Handy–Bessis bounds for a planar rotor in the potential 5 sin φ + 2 cos 3φ

A planar rotor has H = n² + V in units of its rotational constant, with V = 5 sin φ + 2 cos 3φ and n = −i d/dφ on functions of period 2π. V has a local minimum of −6.47 at φ ≈ −1.16; a local minimum of −2.72 at φ ≈ −2.84; a local minimum of 2.10 at φ ≈ 0.854; a local maximum of −2.10 at φ ≈ −2.29; a local maximum of 2.72 at φ ≈ 0.306; a local maximum of 6.47 at φ ≈ 1.98. Bound the lowest level, E₀.

Bounds, including derived ones, are rounded outwards (lower ones down, upper ones up). Widths come from the printed numbers.

The lowest state has no node, so cₜ = ∫ψ cos tφ dφ and sₜ = ∫ψ sin tφ dφ are the moments of a positive measure. For a test function h, (H − E)h = R with
  R = −h″ + (5 sin φ + 2 cos 3φ − E)h.
At E = E₀, ∫Rψ dφ = 0. Taking h = cos tφ and sin tφ gives
  cₜ₊₃ + [t² − E]cₜ + cₜ₋₃ + 2.5sₜ₊₁ − 2.5sₜ₋₁ = 0
  −2.5cₜ₊₁ + 2.5cₜ₋₁ + sₜ₊₃ + [t² − E]sₜ + sₜ₋₃ = 0
With c₀ = 1, in terms of E, c₁, s₁, c₂, s₂ and s₃,
  c₃ = 0.5E − 2.5s₁
  s₄ = −2.5 − s₁ + Es₁ + 2.5c₂ + s₂
  c₄ = −c₁ + Ec₁ − c₂ − 2.5s₂
  s₅ = 1.25E − 2.5c₁ − 5.25s₁ − 4s₂ + Es₂
  c₅ = −c₁ + 2.5s₁ − 4c₂ + Ec₂ − 2.5s₃

Their Toeplitz matrix must be positive. Where that fails, some h has R > 0, which the integral above forbids at E₀. At E = −4.6,
  h = 4.7 + cos φ − 2 cos 2φ − cos 3φ
  h″ = −cos φ + 8 cos 2φ + 9 cos 3φ
  R = 20.62 + 3.6 cos φ + 28.5 sin φ − 16.2 cos 2φ + 5 sin 2φ − 4.2 cos 3φ − 5 sin 3φ + cos 4φ − 2.5 sin 4φ − 2 cos 5φ − cos 6φ
R is positive, with minimum 0.49 at φ ≈ −1.16. As h > 0 too, the local energy E + R/h exceeds E, and E₀ > −4.6 (Barta).
At E = −2,
  h = −3 + 2 cos φ + 10 sin φ + 4 cos 2φ + 2 sin 2φ + cos 3φ
  h″ = −2 cos φ − 10 sin φ − 16 cos 2φ − 8 sin 2φ − 9 cos 3φ
  R = 20 + 15 cos φ + 3 sin φ + cos 2φ + 4.5 sin 2φ + 10 sin 3φ + 2 cos 4φ + 12.5 sin 4φ + 4 cos 5φ + 2 sin 5φ + cos 6φ
R is positive, with minimum 0.80 at φ ≈ −0.523. Here h changes sign at φ ≈ −0.237 and 2.75. Kept only where h < 0, so that hR < 0, the test function is a trial state of energy below E, so E₀ < −2.
The table has the best bounds found as more moments are used, each with an exactly checked h. Diagonalization guides the search for E. The interval's width is relative to the first excitation energy, E₁ − E₀ ≈ 3.12.

moments up to | matrix size | E₀ | width | seconds
harmonic 4 | 5 | [−6.0, 0.1] | 2.0 | 0.04
harmonic 6 | 7 | [−4.4, −2.6] | 0.58 | 0.03
harmonic 8 | 9 | [−3.90, −3.67] | 0.074 | 0.05
harmonic 10 | 11 | [−3.801, −3.781] | 0.0064 | 0.08
harmonic 12 | 13 | [−3.7918, −3.7904] | 4.5×10⁻⁴ | 0.1
harmonic 14 | 15 | [−3.791098, −3.791039] | 1.9×10⁻⁵ | 0.1
harmonic 16 | 17 | [−3.7910695, −3.7910672] | 7.4×10⁻⁷ | 0.2
harmonic 20 | 21 | [−3.79106833, −3.79106832] | 3.2×10⁻⁹ | 0.3

E₀ is concave in the coefficient of sin φ in V, with slope ⟨sin φ⟩. The same method gives E₀ ≥ −3.4554336 at 4.6 and E₀ ≥ −4.1288152 at 5.4. The chords to E₀ ≤ −3.79106832 at 5 put ⟨sin φ⟩ in [−0.8444, −0.8390], and diagonalization gives −0.8418.

Let E* be the lowest level for V = 2.5 sin φ + 2 cos 3φ. With test functions h,
  R = −h″ + (2.5 sin φ + 2 cos 3φ − E)h
  cₜ₊₃ + [t² − E]cₜ + cₜ₋₃ + 1.25sₜ₊₁ − 1.25sₜ₋₁ = 0
  −1.25cₜ₊₁ + 1.25cₜ₋₁ + sₜ₊₃ + [t² − E]sₜ + sₜ₋₃ = 0
  c₃ = 0.5E − 1.25s₁
  s₄ = −1.25 − s₁ + Es₁ + 1.25c₂ + s₂
  c₄ = −c₁ + Ec₁ − c₂ − 1.25s₂
At E = −2.6,
  h = 3.8 − sin φ − cos 3φ
  h″ = sin φ + 9 cos 3φ
  R = 7.63 + 5.9 sin φ + 1.25 cos 2φ + 2.25 sin 2φ − 4 cos 3φ − 2.25 sin 4φ − cos 6φ
R is positive, with minimum 0.43 at φ ≈ −1.21. Also h > 0, so E* > −2.6.
Moments up to harmonic 20 put E* in [−1.74195053, −1.74195052], and E* − E₀ in [2.04911779, 2.04911781].